Ising triangular prism of six spins with a mode that stretches one bond and shortens another

With Pauli matrices X, Y, Z, and no cut-off on the quanta, whose energy is the unit,
H = h + a†a + gV(a + a†), g = 1,
h = 0.25(X₁ + X₂ + X₃ + X₄ + X₅ + X₆) + 0.25(Z₁Z₂ + Z₁Z₃ + Z₁Z₄ + Z₂Z₃ + Z₂Z₅ + Z₃Z₆ + Z₄Z₅ + Z₄Z₆ + Z₅Z₆),
V = Z₁Z₄ − Z₄Z₅.
Enclose the lowest energy E.

Bounds are rounded outwards (lower ones down, upper ones up). Gaps come from the printed numbers.

h has the lowest level −1.969. With |A|² = A†A, dropping |a + gV|² leaves h − V² ≥ −5.590, where
V² = 2 − 2Z₁Z₅.
The bound ignores the commutators
C = [h, V] = −0.5i(Y₁Z₄ + Z₁Y₄ − Y₄Z₅ − Z₄Y₅),
D = [V, C] = −X₁ − X₅ − 2X₄ + 2Z₁X₄Z₅,
C†C = 1 + 0.5(X₁X₄ − Y₁Y₅ − Z₁Z₅ + X₄X₅).

Eigenstates have ⟨[H, Va]⟩ = ⟨(C − V)a − gV²⟩ = 0. Adding cg times this and its adjoint turns the square into |a + g(1 − c)V − gcC|², and leaves h − g²[(1 + c²)V² − c(1 − c)D + c²C†C]. Its lowest level, a lower bound on E for any c, is at least −5.533 at c = 0.02, −5.512 at 0.03, −5.486 at 0.05, −5.536 at 0.1 and −5.694 at 0.15 (near the best of eleven values tried, 10 ms in all). For c = 0.05 the operator is
h − 1.0025V² + 0.0475D − 0.0025C†C = −2.0075 + 0.2025(X₁ + X₅) + 0.25(X₂ + X₃ + X₆) + 0.155X₄ + 0.25(Z₁Z₂ + Z₁Z₃ + Z₁Z₄ + Z₂Z₃ + Z₂Z₅ + Z₃Z₆ + Z₄Z₅ + Z₄Z₆ + Z₅Z₆) − 0.00125(X₁X₄ − Y₁Y₅ + X₄X₅) + 2.00625Z₁Z₅ + 0.095Z₁X₄Z₅.

The adiabatic bound works with the coordinate q = (a + a†)/2 instead. The zero-point energy of an oscillator of frequency κ gives a†a ≥ (1 − κ²)q² − (1 − κ)/2, and what is left can be minimized at each q. The lowest level of h + 2qV is concave in q, so it lies above its chords, and its slope is at most 4 in size. At q = −2.4, −2, …, 2.4 it is at least −10.635, −9.039, −7.444, −5.852, −4.27, −2.734, −1.969, −3.128, −4.689, −6.275, −7.867, −9.463, −11.06. With κ = 0.05 the worst piece is −1.478 − 3.9925q + 0.9975q² − 0.475, at q ≈ 2.001, so E ≥ −5.949. A finer and wider grid gives −5.948 at κ = 0.05, and a coherent state at q = 2 gives E ≤ −5.462.

Ritz gives −3.088 with 1 quantum, −3.929 with 2, −4.842 with 4, −5.402 with 8 and −5.463440 with 16. From below, E ≥ x if every 64×64 pivot Fₙ = h + n − x − (n + 1)g²VFₙ₊₁⁻¹V is positive, where a completed square shows Fₙ ≥ n/2 for large n. With that and Ritz at 35 quanta, E is in [−5.4634511, −5.4634510] (0.1 s). Relative to the shift from h's level (≈ 3.49) the gaps are 3.6% (square), 0.65% (commutator) and 14% (adiabatic).

uncertified means | h | V² | D | C†C
lowest level at c = 0 | −1.62 | 3.97 | 3.27 | 1.49
at c = 0.05 | −1.55 | 3.98 | 1.33 | 1.49
Ritz state, with ⟨a†a⟩ ≈ 4.0 | −1.48 | 3.99 | 0.26 | 1.51

As g varies, with the lower bounds on the left:
g | square | commutator (c) | adiabatic (κ) | E | coherent state
0.25 | −2.090 | −2.065 (0.25) | −2.210 (0.65) | [−2.038, −2.037] | −1.978
0.5 | −2.676 | −2.597 (0.15) | −2.951 (0.25) | [−2.536, −2.535] | −2.512
0.75 | −3.865 | −3.763 (0.1) | −4.199 (0.1) | [−3.730, −3.729] | −3.725
1 | −5.590 | −5.486 (0.05) | −5.948 (0.05) | [−5.464, −5.463] | −5.462
1.5 | −10.572 | −10.463 (0.03) | −10.950 (0.05) | [−10.453, −10.452] | −10.452
2 | −17.565 | −17.465 (0.02) | −17.949 (0) | [−17.449, −17.448] | −17.448